Testing second-order perturbation theory for a quadratic-plus-sextic potential in two dimensions

(a) A particle in two dimensions has H = −∇² + V with V = r⁶/8 + r² (ħ²/2m = 1). E₀ is its lowest energy. Let C be the energy through second order in P = r⁶/8. First order is too high and the second-order term is negative, which suggests E₀ ≥ C. Prove or refute this.
(b) E₀ is its lowest energy with angular momentum ℓ = 1. The rest is as in (a).

Bounds are rounded outwards (lower ones down, upper ones up), and in the proof C is rounded towards E₀. Gaps and percentages come from the rounded numbers as printed.

(a) The ground state has no node, so work among radial states. Here ∇²ψ = ψ″ + ψ′/r, with weight r.

Without P the state is φ = e^(−r²/2), at energy 2. Averaging over the normalized φ², ⟨rⁿ⁺²⟩/⟨rⁿ⟩ = (n + 2)/2, so ⟨r²⟩ = 1, ⟨r⁴⟩ = 2, ⟨r⁶⟩ = 6, ⟨r⁸⟩ = 24, ⟨r¹⁰⟩ = 120 and ⟨r¹²⟩ = 720. Then the first order is ⟨r⁶/8⟩ = 3/4. The correction gφ solves −∇²g + 2rg′ = 3/4 − r⁶/8, and matching powers gives g = −r⁶/96 − 3r⁴/64 − 3r²/16. The second order is
  ⟨g(P − 3/4)⟩ = ⟨−r¹²/768 − 3r¹⁰/512 − 3r⁸/128 + r⁶/128 + 9r⁴/256 + 9r²/64⟩ = −15/16 − 45/64 − 9/16 + 3/64 + 9/128 + 9/64 = −249/128
so C = 2 + 3/4 − 249/128 = 103/128 < 0.805.

For real W(r), integrating ‖ψ′ + Wψ‖² by parts gives H = A†A + U, with A = d/dr + W and U = V + div W − W², where div W = W′ + W/r (it is enough to treat ψ that vanish near r = 0). As A†A ≥ 0, E₀ ≥ inf U, and a number lies under U if the difference can be written with no negative term. With W = ar, U = r⁶/8 + (1 − a²)r² + 2a, and inf U is largest near a = 1.14. For W = r,
  div W = 2 and W² = r²
  U = r⁶/8 + 2
  U − 2 = r⁶/8 ≥ 0
so E₀ ≥ 2. That exceeds C, so the claim is true here.

Upper bound. The mean energy of any trial state is at least E₀. The state ψ = e^(−ar²/2) has ⟨rⁿ⁺²⟩/⟨rⁿ⟩ = (n + 2)/(2a), and kinetic energy a. So ⟨H⟩ = a + 3/(4a³) + 1/a, which has a minimum near a = 1.44, and a = 3/2 gives E₀ ≤ 3/2 + 2/9 + 2/3 = 43/18 < 2.389.

A more flexible state does better. Take ψ = (1 + r²/2)φ with φ = e^(−r²), so that ψ′/φ = −r³ − r. Averaging over the normalized φ², ⟨rⁿ⁺²⟩/⟨rⁿ⟩ = (n + 2)/4, so ⟨r²⟩ = 1/2, ⟨r⁴⟩ = 1/2, ⟨r⁶⟩ = 3/4, ⟨r⁸⟩ = 3/2 and ⟨r¹⁰⟩ = 15/4. Then
  norm = ⟨r⁴/4 + r² + 1⟩ = 1/8 + 1/2 + 1 = 13/8
  kinetic = ⟨r⁶ + 2r⁴ + r²⟩ = 3/4 + 1 + 1/2 = 9/4
  potential = ⟨r¹⁰/32 + r⁸/8 + 3r⁶/8 + r⁴ + r²⟩ = 15/128 + 3/16 + 9/32 + 1/2 + 1/2 = 203/128
and E₀ ≤ (9/4 + 203/128)/(13/8) = 491/208 < 2.361.

So 2.000 ≤ E₀ ≤ 2.361, a gap of 15% of the zero-point energy. Numerically (uncertified) E₀ ≈ 2.3553. On the same scale the lower bound misses it by 15%, and the upper bounds 2.389 and 2.361 by 1.4% and 0.24%. C ≈ 0.8047 lies below the numerical E₀ by 66% of that scale.

(b) Writing ψ = re^(iθ)f(r) makes f a radial function in 4 dimensions, with ∇²f = f″ + 3f′/r and weight r³.

Without P the state is φ = e^(−r²/2), at energy 4. Averaging over the normalized φ², ⟨rⁿ⁺²⟩/⟨rⁿ⟩ = (n + 4)/2, so ⟨r²⟩ = 2, ⟨r⁴⟩ = 6, ⟨r⁶⟩ = 24, ⟨r⁸⟩ = 120, ⟨r¹⁰⟩ = 720 and ⟨r¹²⟩ = 5040. Then the first order is ⟨r⁶/8⟩ = 3. The correction gφ solves −∇²g + 2rg′ = 3 − r⁶/8, and matching powers gives g = −r⁶/96 − r⁴/16 − 3r²/8. The second order is
  ⟨g(P − 3)⟩ = ⟨−r¹²/768 − r¹⁰/128 − 3r⁸/64 + r⁶/32 + 3r⁴/16 + 9r²/8⟩ = −105/16 − 45/8 − 45/8 + 3/4 + 9/8 + 9/4 = −219/16
so C = 4 + 3 − 219/16 = −107/16 < −6.687.

For real W(r), integrating ‖f′ + Wf‖² by parts gives H = A†A + U, with A = d/dr + W and U = V + div W − W², where div W = W′ + 3W/r (it is enough to treat f that vanish near r = 0). With W = ar, U = r⁶/8 + (1 − a²)r² + 4a, and inf U is largest near a = 1.35. For W = 3r/2,
  div W = 6 and W² = 9r²/4
  U = r⁶/8 − 5r²/4 + 6
  U − 35/8 = r⁶/8 − 5r²/4 + 13/8 = (r² − 2)²(r²/8 + 3/8) + (1/8)(r² − 1)² ≥ 0
so E₀ ≥ 35/8 = 4.375. That exceeds C, so the claim is true here.

Upper bound. The state f = e^(−ar²/2) has ⟨rⁿ⁺²⟩/⟨rⁿ⟩ = (n + 4)/(2a), and kinetic energy 2a. So ⟨H⟩ = 2a + 3/a³ + 2/a, which has a minimum near a = 1.64, and a = 5/3 gives E₀ ≤ 10/3 + 81/125 + 6/5 = 1943/375 < 5.182.

A more flexible state does better. Take f = (1 + 3r²/4)φ with φ = e^(−9r²/8), so that f′/φ = −27r³/16 − 3r/4. Averaging over the normalized φ², ⟨rⁿ⁺²⟩/⟨rⁿ⟩ = 2(n + 4)/9, so ⟨r²⟩ = 8/9, ⟨r⁴⟩ = 32/27, ⟨r⁶⟩ = 512/243, ⟨r⁸⟩ = 10240/2187 and ⟨r¹⁰⟩ = 81920/6561. Then
  norm = ⟨9r⁴/16 + 3r²/2 + 1⟩ = 2/3 + 4/3 + 1 = 3
  kinetic = ⟨729r⁶/256 + 81r⁴/32 + 9r²/16⟩ = 6 + 3 + 1/2 = 19/2
  potential = ⟨9r¹⁰/128 + 3r⁸/16 + 11r⁶/16 + 3r⁴/2 + r²⟩ = 640/729 + 640/729 + 352/243 + 16/9 + 8/9 = 4280/729
and E₀ ≤ (19/2 + 4280/729)/3 = 22411/4374 < 5.124.

So 4.375 ≤ E₀ ≤ 5.124, a gap of 15% of the height above the bottom of the well. Numerically (uncertified) E₀ ≈ 5.1109. On the same scale the lower bound misses it by 14%, and the upper bounds 5.182 and 5.124 by 1.4% and 0.26%. C = −6.6875 lies below the numerical E₀ by 231% of that scale.